One electron on the bare nuclei of CH₅OP (SMILES OCP)

The 8 nuclei of CH₅OP are fixed by this idealized Z-matrix, in bohr and degrees:
O1
C2 O1 2.7
P3 C2 3.5 O1 115
H4 O1 1.85 C2 105 P3 40
H5 C2 2.05 O1 108 H4 −85
H6 C2 2.05 O1 108 H4 160
H7 P3 2.65 C2 97 O1 70
H8 P3 2.65 C2 97 O1 170
One nonrelativistic electron in ℝ³ has H = −½Δ − Σ Zᵢ/rᵢ in atomic units. We enclose the deepest levels of this ion, CH₅OP³³⁺.

Bounds are rounded outwards (lower ones down, upper ones up). Percentages come from the printed numbers.

Near a nucleus Z, the other 7 attract by Φ + U₁ + U₂ + …, where the multipole Uₗ has the angular mean square (Mₗrˡ)²/(2l+1), so M₁ is the field. Its 1s level should be near e = −Z²/2 − Φ. Distances are shown rounded, but all sums use them unrounded.
O1: Φ = 6/2.7 + 15/5.25 + 1/1.85 + 2×1/3.86 + 1/5.76 + 1/7.09 ≈ 6.454, so e ≈ −38.454. The fields, 0.82 from C2, 0.54 from P3, 0.29 from H4, 0.067 from H5 and 3 more, combine to M₁ = 1.45; M₂ = 0.344 and M₃ = 0.165.
P3: Φ = 8/5.25 + 6/3.5 + 1/5.13 + 1/4.66 + 1/4.56 + 2×1/2.65 ≈ 4.623, so e ≈ −117.123. The fields, 0.49 from C2, 0.29 from O1, 0.14 from H7, 0.14 from H8 and 3 more, combine to M₁ = 0.840; M₂ = 0.152 and M₃ = 0.063.

Cutting space into disjoint balls and their exterior, with Neumann conditions, lowers every level. For a nucleus alone in a ball of radius d, the slopes of hydrogen's regular s and p solutions at Zd give floors, in units of Z²: P (d = 1) has its first two levels above −0.501×225 and −0.126×225; O (d = 1.1) has its first two levels above −0.501×64 and −0.151×64; C (d = 0.7) has no level under −0.522×36; H (d = 0.6) has no level under −2.557. In P3's ball the others attract by at most Σ Z/(distance − 1) ≈ 8/4.25 + 6/2.5 + 1/4.13 + 1/3.66 + 1/3.56 + 2×1/1.65, which rounds up to 6.3. The exterior's potential is harmonic, so it is lowest on some ball's surface. For each ball, here are that attraction, the floors under its first two levels, and the floor under the potential on its surface.
ball | others | first | second | surface
O1 | 9.9 | −42.0 | −19.6 | −17.2
C2 | 11.7 | −30.5 | – | −20.3
P3 | 6.3 | −119.1 | −34.7 | −21.3
H4 (the worst H) | 12.5 | −15.1 | – | −14.2
So at most 2 levels lie under ρ = −34.7, set by P3's second level, and the ground energy is at least −119.1, against −578 for the united atom. The balls tried give no ρ a full hartree above the 1s levels of C, so those aren't enclosed.

With that count, Temple's lower bound lies about σ²/(−34.7 − e) under the energy of a trial function with variance σ². A plain 1s has σ² ≈ M₁²/Z² + 9M₂²/2Z⁴ + 45M₃²/Z⁶. The factor 1 + Σ Uₗ(1/(lZ²) + r/((l+1)Z)), over l ≤ L, cancels those multipoles and gains about 9M₁²/4Z⁴ + 15M₂²/2Z⁶ + 525M₃²/8Z⁸.
O1: σ² ≈ 1.45²/64 + 0.344²/910 + 0.165²/5825 ≈ 0.033, and with every remainder bounded it is at most 0.033, costing 0.033/3.75 = 0.0088. Polarizing gains 0.0012 + 3.4×10⁻⁶ + 1.1×10⁻⁷, and leaves σ² ≤ 0.00019, 1.7×10⁻⁵, 1.1×10⁻⁵ for L = 1, 2, 3.
P3: σ² ≈ 0.840²/225 + 0.152²/11250 + 0.063²/253125 ≈ 0.0031, and with every remainder bounded it is at most 0.0032, costing 0.0032/82.4 = 3.9×10⁻⁵. Polarizing gains 3.1×10⁻⁵ + 1.5×10⁻⁸ + 1.0×10⁻¹⁰, and leaves σ² ≤ 2.3×10⁻⁶, 2.4×10⁻⁸, 7.3×10⁻⁹ for L = 1, 2, 3.

Lehmann's method treats the 2 functions together: if (H−λ)(H−ρ) is negative on the span of m of them, m levels lie between λ and ρ. Terms between sites are bounded by Cauchy–Schwarz. This and Ritz's upper bounds take 0.2 s of interval arithmetic. The table has each level's enclosure without polarization, its widths before rounding as L grows, and the best enclosure.
level | near | L=0 | widths at L=1, 2, 3 | best | width/Φ
1 | P3 | [−117.123197, −117.123158] | 3×10⁻⁸, 3×10⁻¹⁰, 9×10⁻¹¹ | [−117.123190172, −117.123190171] | 2×10⁻⁸%
2 | O1 | [−38.4633, −38.4544] | 5×10⁻⁵, 4×10⁻⁶, 3×10⁻⁶ | [−38.455579, −38.455575] | 6×10⁻⁵%

To more digits O1's e is in [−38.4544197, −38.4544196], so level 2 lies between 0.00115 and 0.00116 below it. The balls' −119.1 was 1.7% too low.